Exactly solvable pieces for the SU(3) Heisenberg model on a 2/9-depleted body-centred cubic lattice, J = (1, 1, 1)

SU(3) spins, each with three colours, sit on an infinite body-centred cubic lattice with 2/9 of its sites removed. Its 3D cell has seven sites (A, B1 to B4, C1, C2), and B4(0,1,0) is B4 shifted by (0,1,0) cells. Each cell's 20 bonds form three symmetry classes:
class 1, J₁ = 1: B1–B4(0,1,0), B1–B4(1,1,0), B2–B3(0,0,−1), B2–B3(1,0,−1) (making chains)
class 2, J₂ = 1: A–B1, A–B1(1,0,0), A–B2, A–B2(1,0,0), A–B3, A–B3(1,0,0), A–B4, A–B4(1,0,0) (making one-dimensional strands)
class 3, J₃ = 1: B1–C1, B1–C1(−1,0,0), B2–C1, B2–C1(−1,0,0), B3–C2, B3–C2(−1,0,0), B4–C2, B4–C2(−1,0,0) (making one-dimensional strands)
H = Σ J Pᵢⱼ counts each bond once, and Pᵢⱼ swaps two sites' colours. Bound the ground-state energy per site, e.

Decimal bounds are rounded outwards (lower ones down, upper ones up). Gaps and percentages come from the printed numbers.

Let pₖ be the mean of ⟨P⟩ over class k. The classes have 4/7, 8/7 and 8/7 bonds per site, so e = (4/7)p₁ + (8/7)p₂ + (8/7)p₃. An operator inequality on a small piece, averaged over its symmetry copies, constrains p₁, p₂ and p₃ in any state. Minimizing e under such constraints gives a lower bound. A piece's sites are numbered as listed. The sum C of all swaps within a set equals Σ (column − row) over the boxes of its Young diagram, which has at most three rows, and subsets' diagrams combine by the Littlewood–Richardson rule. Diagrams are given by row lengths, in the order of the C terms.

Single bonds allow −1 ≤ p₁, p₂, p₃ ≤ 1, so e ≥ −20/7, with the optimum p = (−1, −1, −1).

Stars.
(a) On the four-arm star {C1, B1, B2, B1(1,0,0), B2(1,0,0)}, P₁₂+P₁₃+P₁₄+P₁₅ = C(1…5) − C(2…5) has minimum −2, at [2,2,1] [2,2] (C = −2, 0) and [3,1,1] [3,1] (C = 0, 2), and next −1, at [4,1] [4] (C = 5, 6). Its four bonds of class 3 give 4p₃ ≥ −2, which the last optimum's −4 violates.
(b) On the six-arm star {B1, A, C1, A(−1,0,0), B4(0,1,0), C1(−1,0,0), B4(1,1,0)}, P₁₂+P₁₃+P₁₄+P₁₅+P₁₆+P₁₇ = C(1…7) − C(2…7) has minimum −2, at [3,3,1] [3,3] (C = 1, 3), [4,2,1] [4,2] (C = 3, 5) and [5,1,1] [5,1] (C = 7, 9), and next −1. Its bonds 1–5, 1–7 (class 1), 1–2, 1–4 (class 2) and 1–3, 1–6 (class 3) give 2p₁ + 2p₂ + 2p₃ ≥ −2, which the last optimum's −6 violates.
(c) On the eight-arm star {A, B1, B2, B3, B4, B1(1,0,0), B2(1,0,0), B3(1,0,0), B4(1,0,0)}, P₁₂+P₁₃+P₁₄+P₁₅+P₁₆+P₁₇+P₁₈+P₁₉ = C(1…9) − C(2…9) has minimum −2, at [4,4,1] [4,4] (C = 6, 8), [5,3,1] [5,3] (C = 8, 10), [6,2,1] [6,2] (C = 12, 14) and others, and next −1. Its eight bonds of class 2 give 8p₂ ≥ −2, which the last optimum's −8 violates.
By (a), (b) and (c), e = (1/7)(4p₃) + (2/7)(2p₁ + 2p₂ + 2p₃) + (1/14)(8p₂) ≥ −2/7 − 4/7 − 1/7 = −1, now at p = (−1/4, −1/4, −1/2).

Complete multipartite pieces.
(d) On the square {A, C1, B1, B2} (opposite corners first), P₁₃+P₁₄+P₂₃+P₂₄ = C(1…4) − C(3,4) − C(1,2) has minimum −2, at [2,1,1] [2] [1,1] (C = −2, 1, −1) and [2,2] [2] [2] (C = 0, 1, 1), up to swapping like groups of sites, and next 0, for example at [2,1,1] [1,1] [1,1] (C = −2, −1, −1). Its bonds 1–3, 1–4 (class 2) and 2–3, 2–4 (class 3) give 2p₂ + 2p₃ ≥ −2, which the last optimum's −3/2 satisfies.
They gain nothing, as p = (−1/4, −1/4, −1/2) still satisfies all 8 inequalities kept for these pieces. The others aren't listed here.

Trial states give upper bounds.
A group of n sites, antisymmetrized in n colours, has P = −1 inside. Between groups of n and m sites with s colours in common, ⟨P⟩ = s/(nm).
Colour {A} with 1, {B1, B4(0,1,0)} with 2,3, {B2, B3(0,0,−1)} with 2,3, {B3, B2(0,0,1)} with 2,3, {B4, C2} with 2,3, {C1} with 1, {A(0,0,1)} with 1, {B1(0,0,1), C1(0,0,1)} with 2,3 and {C2(0,0,1)} with 1, and repeat by (2,0,0), (1,1,0) and (1,0,−1). Then p₁ = (3 × (−1) + 5 × 1/2)/8 = −1/16, p₂ = 0 and p₃ = (2 × (−1) + 8 × 0 + 6 × 1/2)/16 = 1/16, so e ≤ 1/28 < 0.0358.
Random colours have e = 20/21, and the trial state gains 11/12 on that.

Each row keeps the pieces above it, except in the last column. Gaps run from the exact fractions above to the 1/28 of the trial state, relative to that gain.
pieces added | inequalities kept for these pieces (the strongest for each left side) | e ≥ | gap | e ≥ from these and single bonds
single bonds | 6 | −2.8572 | 316% | −2.8572
stars | 16 | −1.0000 | 113% | −1.0000
complete multipartite pieces | 8 | −1.0000 | 113% | −1.4286
The last column also rests on:
  2p₁ + 2p₂ ≥ −2, from equal weights on the square {A, B1(0,−1,0), B4, B4(1,0,0)} (opposite corners first)
  4p₃ ≥ −2, from equal weights on the square {B1, B2, C1, C1(−1,0,0)} (opposite corners first)
  for complete multipartite pieces, e = (2/7)(2p₂ + 2p₃) + (2/7)(2p₁ + 2p₂) + (1/7)(4p₃) ≥ −4/7 − 4/7 − 2/7 = −10/7
Of the inequalities kept in all rows together, 18 aren't printed above, as no bound in the table needs them.

So −1.0000 ≤ e ≤ 0.0358. The trial state leaves slack 9/4 in (a), 2 in (b) and 2 in (c). Multiplied by 1/7, 2/7 and 1/14, that is 31%, 55% and 14% of the gap of 29/28. With e ≤ 1/28, single bonds and the lettered inequalities force p₂ ≥ −0.250; −0.500 ≤ p₃ ≤ 0.782.

Varying J₂ alone also uses:
  2p₁ + 2p₃ ≥ −2, from equal weights on the four-arm star {B1, C1, B4(0,1,0), C1(−1,0,0), B4(1,1,0)}
The bound is then a broken line:
J₂ | optimal p | e ≥
0 to 1/2 | (−1/2, 0, −1/2) | −6/7
1/2 to 2 | (−1/4, −1/4, −1/2) | −5/7 − (2/7)J₂